The ⁶I terms of g⁵ with Coulomb repulsion in a trap: a test of Hund's second rule by pair counting

Five electrons occupy the 18 states of one l = 4 shell, without spin–orbit coupling. With n_λ the number of pairs of orbital angular momentum λ,
H = 100 n₀ + 37 n₁ + 25 n₂ − 2 n₃ − 5 n₄ − 21 n₅ − 14 n₆ − 21 n₇ + 26 n₈,
scaled and rounded from Coulomb repulsion between nodeless oscillator orbitals, less its monopole part. Bound E, the lowest of the two ⁶I terms, and compare it with the term that Hund's rules pick.

Bounds are rounded outwards (lower ones down, upper ones up), the certificate's collected terms down, and the distance to Hund's term up. Gaps and percentages come from the printed numbers.

Hund's term ⁶N occurs once and contains the determinant with m = 4, 3, 2, 1, 0 up. That has n₁ = 1/3, n₃ = 127/99, n₅ ≈ 2.91 and n₇ ≈ 5.48, so, from the unrounded numbers, E(⁶N) ≈ −166.29.

Minimizing ⟨H⟩ over mean n_λ ≥ 0, under conditions that every state obeys, bounds E from below. Of the 10 pairs, spin 5/2 makes Y = n₁ + n₃ + n₅ + n₇ = S(S + 1)/2 + 3·5·3/8 = 10 triplets. L = 6 fixes X = 2 n₁ + 6 n₂ + 12 n₃ + 20 n₄ + 30 n₅ + 42 n₆ + 56 n₇ + 72 n₈ at 42 + 5·3·20 = 342. So E ≥ −210.0, at n₅ = 109/13 and n₇ = 21/13. The squares of the charge and spin multipoles of rank k ≤ 8 can't be negative: G_k = 5 + 2 Σ R_k n_λ ≥ 0 and G′_k = 15 + 2 (Σ_(λ odd) − 3 Σ_(λ even)) R_k n_λ ≥ 0, with the 6j symbol R_k = 9(−1)^λ{4 4 λ; 4 4 k}. With v particles unpaired (the seniority), the quasi-spin Casimir gives n₀ = (5 − v)(15 − v)/36. Only v = 5 occurs here, so n₀ = 0.

Each step imposes the violated condition that raises the bound most. Bounds come from the unrounded minima.
1. G₂ = 5 + (1540 n₀ + 1309 n₁ + 883 n₂ + 334 n₃ − 230 n₄ − 665 n₅ − 791 n₆ − 392 n₇ + 784 n₈)/770 is −3.06 there. Imposing G₂ ≥ 0 gives E ≥ −172.3, at n₃ ≈ 1.99, n₅ ≈ 5.02 and n₇ ≈ 2.99. In its place, G₆ (which was −2.2) would give −184.5 and G₅ (which was −0.54) would give −202.6.
Now all 16 hold. For a certificate, subtract the conditions with rounded multipliers, collect terms, and give all 10 pairs the lowest coefficient:
H ≥ H − 12.3 G₂ + 0.168 (X − 342)
≥ −118.956 + 75.400 n₀ + 16.426 n₁ + 11.902 n₂ − 5.320 n₃ + 2.034 n₄ − 5.338 n₅ + 5.691 n₆ − 5.331 n₇ + 25.572 n₈
≥ −118.956 − 10·5.338 ≥ −172.4. The unrounded certificate, which isn't printed, proves the stronger −172.3.

The best ⁶I vector in 5 determinants, with n_λ ≈ 0, 0.75, 0, 2.04, 0, 3.38, 0, 3.83, 0, gives E ≤ −127.8. Its excess of 44.6 over −172.4 comes from the certificate's terms (multiplier times value in the unrounded state), led by 12.3·2.29 for G₂ (63%) and 21.764·0.748 for n₁ (37%). The linear program (2 ms) leaves a gap of 116% of 38.5, that vector's distance to ⁶N. For O cubic in the fermion operators, O†O + OO† ≥ 0 has no three-body part. These T1 and T2 conditions (0.1 s) raise the bound to −156.5 (gap 75%).
So 9.7 ≤ E − E(⁶N) ≤ 38.5, with the lower bound from the run with T1 and T2, whose own certificate isn't printed. The ⁶I terms obey Hund's second rule, though the linear program alone can't show it.

Lower and upper bounds on the lowest term of each of these types, measured from ⁶N:
term | how many | linear program | + T1, T2 | at most
⁶S | 1 | 0.9 | 20.8 | 85.7
⁶D | 2 | −0.1 | 18.9 | 31.8
⁶F | 1 | −1.1 | 17.3 | 65.9
⁶G | 2 | −2.4 | 15.3 | 26.1
⁶H | 1 | −4.1 | 12.7 | 58.5
⁶I | 2 | −6.1 | 9.7 | 38.5
⁶K | 1 | −8.5 | 6.3 | 20.4
⁶L | 1 | −11.2 | 2.4 | 41.2